Sturmian bounds for LiHe₂H₃⁹⁺ as a piece of the body-centred cubic lattice

Nuclei 1–6, of charges 2, 1, 2, 1, 1, 3, are fixed at (0,2,1), (1,1,0), (1,3,2), (2,0,1), (2,2,1) and (3,3,2), in units of 1/√3. An electron in ℝ³, at distances r₁, …, r₆ from them, has H = −½Δ − 2/r₁ − 1/r₂ − 2/r₃ − 1/r₄ − 1/r₅ − 3/r₆ in atomic units. We enclose its ground energy E.

Bounds are rounded outwards (lower ones down, upper ones up), and the ratios Mv/v up for E's lower bound and down for its upper one. Gaps and percentages of −E come from the printed bounds.

The point group is C₁, and no two sites are equivalent. The table gives the distances Rᵢⱼ, the potential of the other charges Zⱼ, and ⟨H⟩ (rounded up) in each nucleus's own 1s orbital. Distances, overlaps and matrices are shown rounded, but used unrounded.
site | to 1 | to 2 | to 3 | to 4 | to 5 | to 6 | Σ Zⱼ/Rᵢⱼ | 1s energy
1 | 0 | 1 | 1 | 1.63 | 1.15 | 1.91 | 6.05 | −7.84
2 | 1 | 0 | 1.63 | 1 | 1 | 2 | 6.72 | −5.93
3 | 1 | 1.63 | 0 | 1.91 | 1 | 1.15 | 6.73 | −8.47
4 | 1.63 | 1 | 1.91 | 0 | 1.15 | 1.91 | 5.70 | −5.45
5 | 1.15 | 1 | 1 | 1.15 | 0 | 1 | 8.60 | −6.91
6 | 1.91 | 2 | 1.15 | 1.91 | 1 | 0 | 4.80 | −9.28
Site 6 gives E ≤ −9.28, and merging all 10 units of charge gives E ≥ −50.

In the inner product of −½Δ + k²/2, k/rᵢ = Σₙ Pᵢₙ/n, where Pᵢₙ projects on the n² Sturmians of shell n about site i (hydrogen orbitals, all with exponent k). So H ≥ −k²/2 exactly when K = Σ ZᵢPᵢₙ/n is at most k (Birman–Schwinger). Past shell N, replacing 1/n by 1/(N+1) raises K and gives a lower bound on E, while replacing it by 0 gives an upper bound. As Σₙ Pᵢₙ = 1, either leaves a finite matrix.

For N = 1, K ≤ 5 + ½Σ ZᵢPᵢ₁, and that sum's nonzero eigenvalues are those of Mᵢⱼ = S(Rᵢⱼ)Zⱼ, with the overlap S(R) = (1+kR)e^(−kR). For a positive v, the top one lies between the least and greatest (Mv)ᵢ/vᵢ (Collatz–Wielandt). At k = 6.6, S(1) = 0.010, S(1.15) = 0.0042 and the rest are under 0.0005. Here are M and a v:
M | 1 | 2 | 3 | 4 | 5 | 6 | v | Mv/v
1 | 2 | 0.010 | 0.021 | <0.001 | 0.004 | <0.001 | 1 | 2.036
2 | 0.021 | 1 | <0.001 | 0.010 | 0.010 | <0.001 | 1 | 1.042
3 | 0.021 | <0.001 | 2 | <0.001 | 0.010 | 0.013 | 1 | 2.044
4 | <0.001 | 0.010 | <0.001 | 1 | 0.004 | <0.001 | 1 | 1.016
5 | 0.008 | 0.010 | 0.021 | 0.004 | 1 | 0.031 | 1 | 1.075
6 | <0.001 | <0.001 | 0.008 | <0.001 | 0.010 | 3 | 1 | 3.019
So K ≤ 5 + 3.019/2 ≤ 6.6, and E ≥ −21.78.
For the upper bound, K ≥ Σ ZᵢPᵢ₁. At k = 3.1, S(1) = 0.185, S(1.15) = 0.128, S(1.63) = 0.038, S(1.91) = 0.018 and S(2) = 0.015. Here are M and a v:
M | 1 | 2 | 3 | 4 | 5 | 6 | v | Mv/v
1 | 2 | 0.185 | 0.369 | 0.038 | 0.128 | 0.055 | 0 | –
2 | 0.369 | 1 | 0.077 | 0.185 | 0.185 | 0.044 | 0 | –
3 | 0.369 | 0.038 | 2 | 0.018 | 0.185 | 0.383 | 1 | 3.717
4 | 0.077 | 0.185 | 0.037 | 1 | 0.128 | 0.055 | 0 | –
5 | 0.255 | 0.185 | 0.369 | 0.128 | 1 | 0.554 | 1 | 3.585
6 | 0.037 | 0.015 | 0.255 | 0.018 | 0.185 | 3 | 4 | 3.110
So K reaches 3.110 ≥ 3.1, and E ≤ −4.805.

More shells, with k tuned, give these bounds in interval arithmetic.
N | functions | tail 10/(N+1) | lower | upper | gap/(−E) | time
1 | 6 | 5 | −21.2 | −5.0 | 166% | 30 ms
2 | 30 | 10/3 | −14.3 | −6.5 | 80% | 20 ms
3 | 84 | 5/2 | −11.7 | −8.0 | 38% | 40 ms
4 | 180 | 2 | −10.6 | −9.0 | 16% | 60 ms
6 | 546 | 10/7 | −10.03 | −9.60 | 4.4% | 0.2 s
8 | 1224 | 10/9 | −9.92 | −9.71 | 2.2% | 1.4 s
9 | 1710 | 1 | −9.90 | −9.74 | 1.6% | 3.0 s
From N = 6 to 9 the gap falls like N^−2.4. The upper bound passes site 6's −9.28 by N = 6. An uncertified Ritz calculation in 321 Gaussians gives −9.83.

A cut only misprices the weight beyond it. Here, uncertified, are the N = 9 trial state's weights ⟨Pᵢₙ⟩ in percent, the Gaussians' ⟨1/rᵢ⟩ = −∂E/∂Zᵢ, and the same derivative of the N = 2 lower bound.
site | n=1 | 2 | 3 | 4 | 5 | 6 | 7 | n>7 | ⟨1/rᵢ⟩ | at N=2
1 | 4.9 | 10.9 | 19.8 | 22.6 | 16.5 | 9.4 | 4.5 | 11.4 | 0.800 | 1.76
2 | 0.9 | 4.9 | 14.6 | 23.8 | 23.3 | 13.9 | 5.4 | 13.2 | 0.643 | 1.76
3 | 20.2 | 26.8 | 26.4 | 15.2 | 4.0 | 2.4 | 1.2 | 3.8 | 1.34 | 1.78
4 | 0.2 | 2.0 | 9.7 | 23.8 | 29.4 | 16.7 | 5.4 | 12.8 | 0.594 | 1.76
5 | 14.3 | 32.7 | 32.3 | 11.4 | 3.0 | 2.0 | 1.1 | 3.2 | 1.29 | 1.79
6 | 47.2 | 21.9 | 15.9 | 9.7 | 3.3 | 0.8 | 0.4 | 0.8 | 2.11 | 5.26
So ⟨−½Δ⟩ ≈ −9.835 + 2×0.800 + 0.643 + 2×1.34 + 0.594 + 1.29 + 3×2.11 ≈ 3.3. Cutting only some sites from 6 shells to 2 drops the lower bound from −10.03 to −11.03 for {1} (10% of −E), −10.56 for {3} (5.4%), −10.52 for {4} (5.0%), −10.51 for {2} (4.9%), −10.24 for {6} (2.2%) and −10.21 for {5} (1.8%).

Multiplying every length by t, at N = 6, with the nuclear repulsion U ≥ 30.48/t:
t | E | gap/(−E) | E + U at least
0.25 | [−24.215, −24.161] | 0.22% | 97.7
0.5 | [−15.859, −15.758] | 0.64% | 45.1
0.75 | [−12.07, −11.86] | 1.8% | 28.5
1 | [−10.03, −9.60] | 4.5% | 20.4
1.25 | [−9.00, −8.09] | 11% | 15.3
1.5 | [−8.53, −7.00] | 22% | 11.7
2 | [−8.16, −5.68] | 44% | 7.08
E rises with t (Lieb–Simon), so each row's lower bound holds out to the next, starting from −50 at t = 0. That keeps E + U above Li²⁺'s −4.5 for all t ≤ 2.